A moment hierarchy for spins 3/2 on a ring of 24

All 24 sites have spin s = 3/2. H = Σ J Sᵢ·Sⱼ over 24 bonds:
J = 1 on the path 1–2–…–24, 1–24
It has 2.8×10¹⁴ states and 48 site symmetries. Enclose its ground-state energy E₀.

Bounds are rounded outwards (lower ones down, upper ones up). Gaps and percentages come from the printed bounds.

Luttinger–Tisza. The matrix J has det(x − J) = x²(x + 2)(x + 1)²(x − 1)²(x − 2)(x² − 3)²(x² − 2)²(x⁴ − 4x² + 1)². Its lowest eigenvalue is −2, so J + μ ⪰ 0 for μ = 2. Then H + ½Σ μSᵢ² is a sum of squares, and E₀ ≥ −½Σ μ s(s+1) = −½(24×2×3.75) ≥ −90.000. With s² instead, unentangled states have ⟨H⟩ ≥ −54.000.

Or split H into solvable pieces and their symmetry images, and add up the minima. S(A) sums the spins on the sites A:
  0.5 S₁·S(2,24) ≥ −0.5×(3/2)×(3 + 1) = −3 [24 images]
Pairs in several pieces get their full J: 2×0.5 = 1 on 1–2 (and pairs equivalent by symmetry). So E₀ ≥ −24×3 = −72. Luttinger–Tisza's optimum would make 0.5 S₁·S(2,24) ≈ −3.75, below its minimum.

Matrix-product states of spin 0 keeping 10, 30, 100 and 300 multiplets (25 s) certify E₀ ≤ −67.789, −67.959, −67.967 and −67.967. From below, minimize ⟨H⟩ over moments that obey ⟨O†O⟩ ≥ 0 for O in a growing span of operators, and two commutator conditions that any ground state meets. Quadratics are Sᵢ·Sⱼ, Sᵢ×Sⱼ and the symmetric traceless tensors SᵢᵃSⱼᵇ (also with i = j). Gaps are relative to the best trial energy, −67.967:
  the identity and the 24 spins, which is Luttinger–Tisza with the best μ (12 moments, <0.1 s): E₀ ≥ −90.000, gap 32%
  + quadratics on the 24 bonds (69 moments, <0.1 s): E₀ ≥ −69.400, gap 2.1%
  + quadratics on 48 pairs within distance 2 (142 moments, 0.1 s): E₀ ≥ −69.137, gap 1.7%
  + quadratics on all 276 pairs (918 moments, 6 s): E₀ ≥ −68.574, gap 0.89%
  + ⟨[H, Sᵢ·Sⱼ×Sₖ]⟩ = 0 (918 moments, 4 s): E₀ ≥ −68.531, gap 0.83%
  + ⟨[O†, [H, O]]⟩ ≥ 0 (918 moments, 13 s): E₀ ≥ −68.414, gap 0.66%
  + Sᵢ(Sⱼ·Sₖ) and Sᵢ·Sⱼ×Sₖ on connected sites (1131 moments, 12 s): E₀ ≥ −68.154, gap 0.28%
So −2.8398 ≤ E₀/24 ≤ −2.8319. Entanglement gains at least −54 + 67.967 = 13.967, and the enclosure's width, 0.187, is 1.3% of that.

The quadratics gain 21.426 in reaching −68.574. That bound falls to −69.671 (5% of the gain lost) without Sᵢ·Sⱼ, falls to −79.574 (51% of the gain lost) without Sᵢ×Sⱼ and falls to −68.580 (under 1% of the gain lost) without the tensors.

Uncertified mean ⟨Sᵢ·Sⱼ⟩ in the last relaxation (trial state in brackets), for 240 of the 276 pairs:
  distance 1: −2.84 (−2.83) on 24 pairs like 1–2
  distance 2: 1.86 (1.88) on 24 pairs like 1–3
  distance 3: −1.58 (−1.63) on 24 pairs like 1–4
  distance 4: 1.33 (1.38) on 24 pairs like 1–5
  distance 5: −1.19 (−1.26) on 24 pairs like 1–6
  distance 6: 1.07 (1.14) on 24 pairs like 1–7
  distance 7: −0.99 (−1.07) on 24 pairs like 1–8
  distance 8: 0.92 (1.01) on 24 pairs like 1–9
  distance 9: −0.88 (−0.98) on 24 pairs like 1–10
  distance 10: 0.85 (0.94) on 24 pairs like 1–11
The pieces' gap of 5.9% arises as the trial state's unrounded correlations give 0.5 S₁·S(2,24) ≈ −2.83 against −3.

With ⟨H⟩ at most the trial energy, quadratics and commutators certify that in any ground state ⟨Sᵢ·Sⱼ⟩, averaged over the 24 pairs like 1–3, is in [1.73, 1.96], out of [−3.75, 2.25]. Likewise S(S+1) ≤ 5.2, so the total spin is at most 1. As no loop is frustrated, Lieb–Mattis does better, and gives exactly 0.